Ground-state bootstrap of a tetrahedron of quartic oscillators

On the whole of ℝ⁴, with ħ = 1, H = ½(p_x² + p_y² + p_z² + p_w²) + V and
  V = 0.1(x⁴ + y⁴ + z⁴ + w⁴) + 0.5[(x − w)² + (x − y)² + (x − z)² + (y − w)² + (y − z)² + (z − w)²] + 0.1(x + y + z + w).
Bound the ground energy E₀ on both sides.

Bounds, including derived ones, are rounded outwards (lower ones down, upper ones up). Widths, growth factors and percentages come from the printed numbers, and keep two significant digits.

Expanded, V = 0.1x⁴ + 0.1y⁴ + 0.1z⁴ + 0.1w⁴ + 1.5x² − xy − xz − xw + 1.5y² − yz − yw + 1.5z² − zw + 1.5w² + 0.1x + 0.1y + 0.1z + 0.1w. The ground state is invariant under (z, w) → (w, z), (y, z) → (z, y) and (x, y) → (y, x). The partial derivatives of V are
  V_x = 0.4x³ + 3x − y − z − w + 0.1
  V_y = 0.4y³ − x + 3y − z − w + 0.1
  V_z = 0.4z³ − x − y + 3z − w + 0.1
  V_w = 0.4w³ − x − y − z + 3w + 0.1
Stationarity, ⟨[H, O]⟩ = 0, gives
  O = xp_x: ⟨p_x²⟩ = 0.4⟨x⁴⟩ + 3⟨x²⟩ − ⟨xy⟩ − ⟨xz⟩ − ⟨xw⟩ + 0.1⟨x⟩
  O = p_x: 0.4⟨x³⟩ + 3⟨x⟩ − ⟨y⟩ − ⟨z⟩ − ⟨w⟩ + 0.1 = 0
So E₀ = ⟨ε⟩, with ε = 0.3x⁴ + 0.3y⁴ + 0.3z⁴ + 0.3w⁴ + 3x² − 2xy − 2xz − 2xw + 3y² − 2yz − 2yw + 3z² − 2zw + 3w² + 0.15x + 0.15y + 0.15z + 0.15w.

Every state has ⟨O†O⟩ ≥ 0, and the ground state also has ⟨O†[H, O]⟩ ≥ 0, as O cannot lower its energy. For O = ∂_x + W, with a polynomial W, these are ⟨P⟩ ≥ 0 and ⟨N⟩ ≥ 0, where
  P = xV_x + W² − W_x, N = ½V_xx − 2WV_x + 0.5|∇W|², and likewise in the other variables.

From above:
  O = ∂_x + 2x: N₁ = −1.6x⁴ − 11.4x² + 4xy + 4xz + 4xw − 0.4x + 3.5
  O = ∂_y + 2y: N₂ = −1.6y⁴ + 4xy − 11.4y² + 4yz + 4yw − 0.4y + 3.5
  O = ∂_z + 2z: N₃ = −1.6z⁴ + 4xz + 4yz − 11.4z² + 4zw − 0.4z + 3.5
  O = ∂_w + 2w: N₄ = −1.6w⁴ + 4xw + 4yw + 4zw − 11.4w² − 0.4w + 3.5
  −ε − 0.25N₁ − 0.25N₂ − 0.25N₃ − 0.25N₄ + 0.16V_x + 0.16V_y + 0.16V_z + 0.16V_w = 0.1x⁴ + 0.1y⁴ + 0.1z⁴ + 0.1w⁴ + 0.064x³ + 0.064y³ + 0.064z³ + 0.064w³ − 0.15x² − 0.15y² − 0.15z² − 0.15w² − 0.05x − 0.05y − 0.05z − 0.05w − 3.436
This is −3.71 plus a sum of squares, whose exact Gram matrix has size 9.
Hence E₀ ≤ 3.71.

Give weight 1 to x, y, z and w and weight 2 to each momentum. Both conditions, for all O up to a total weight, and stationarity, for products of two such O, form a semidefinite program in the moments. Its least and greatest ⟨H⟩ bound E₀, and its duals are checked exactly. The width between the bounds is relative to the zero-point energy, E₀ − min V ≈ 3.47.

constraints | free moments | lower | upper | width | seconds
⟨V⟩ with position moments only | 11 | −0.1890 | none | — | 0.04
weight 2, without ⟨O†[H, O]⟩ ≥ 0 | 10 | 3.16 | none | — | 0.07
weight 2 (19 operators) | 14 | 3.16 | 3.51 | 0.10 | 0.1
weight 3 (55 operators) | 41 | 3.28017 | 3.2850 | 0.0014 | 0.5
weight 4 (140 operators) | 88 | 3.2806359 | 3.280657 | 6.1×10⁻⁶ | 4
weight 5 (316 operators) | 188 | 3.28063855 | 3.28063857 | 5.8×10⁻⁹ | 58

Trial states give E₀ ≤ 3.50 (Hartree product) and E₀ ≤ 3.28063856 (15 oscillator states a variable). The bootstrap's upper bound passes the first at weight 3.

With constraints left out at weight 3, each bound's distance from the opposite end of the best interval, [3.28063855, 3.28063856], grows by the factor in brackets:

restriction | lower | upper
momenta appear in no product | 3.2785 (×4.6) | 3.365 (×19)
no O above weight 2 mixes three variables | 3.28014 (×1.1) | 3.2850 (×1.0)
⟨O†O⟩ only without momenta | 1.97 (×2800) | 3.364 (×19)
⟨O†[H, O]⟩ ≥ 0 only to weight 2, stationarity kept | 3.16 (×260) | 3.51 (×53)
⟨O†O⟩ only to weight 2 | 3.16 (×260) | 3.51 (×53)

The same constraints bound other means. The further columns are uncertified.

mean of | certified at weight 3 | a loose optimum at weight 2, without ⟨O†[H, O]⟩ ≥ 0 | Hartree product state
x | [−0.2367, −0.2305] | −0.18 | −0.28
x² | [0.4126, 0.4180] | 0.48 | 0.35
xy | [0.1764, 0.1818] | 0.24 | 0.081
x⁴ | [0.4856, 0.4943] | 0.29 | 0.35
p_x² | [0.8802, 0.8824] | 0.83 | 0.92

The variance of x is at least 0.356, so the dipole sum rule makes its polarizability at least 4 × 0.356² ≥ 0.506. A Gaussian with variances 0.27, 0.27, 0.27 and 0.27, centred at (−0.28, −0.28, −0.28, −0.28), gives E₀ ≤ 3.501, above the best upper bound by 6.4% of the zero-point energy. The harmonic approximation min V + ½Σω, with min V ≈ −0.1890 and ω ≈ 0.690, 2.116, 2.116, 2.116, gives 3.33, which is provably too high.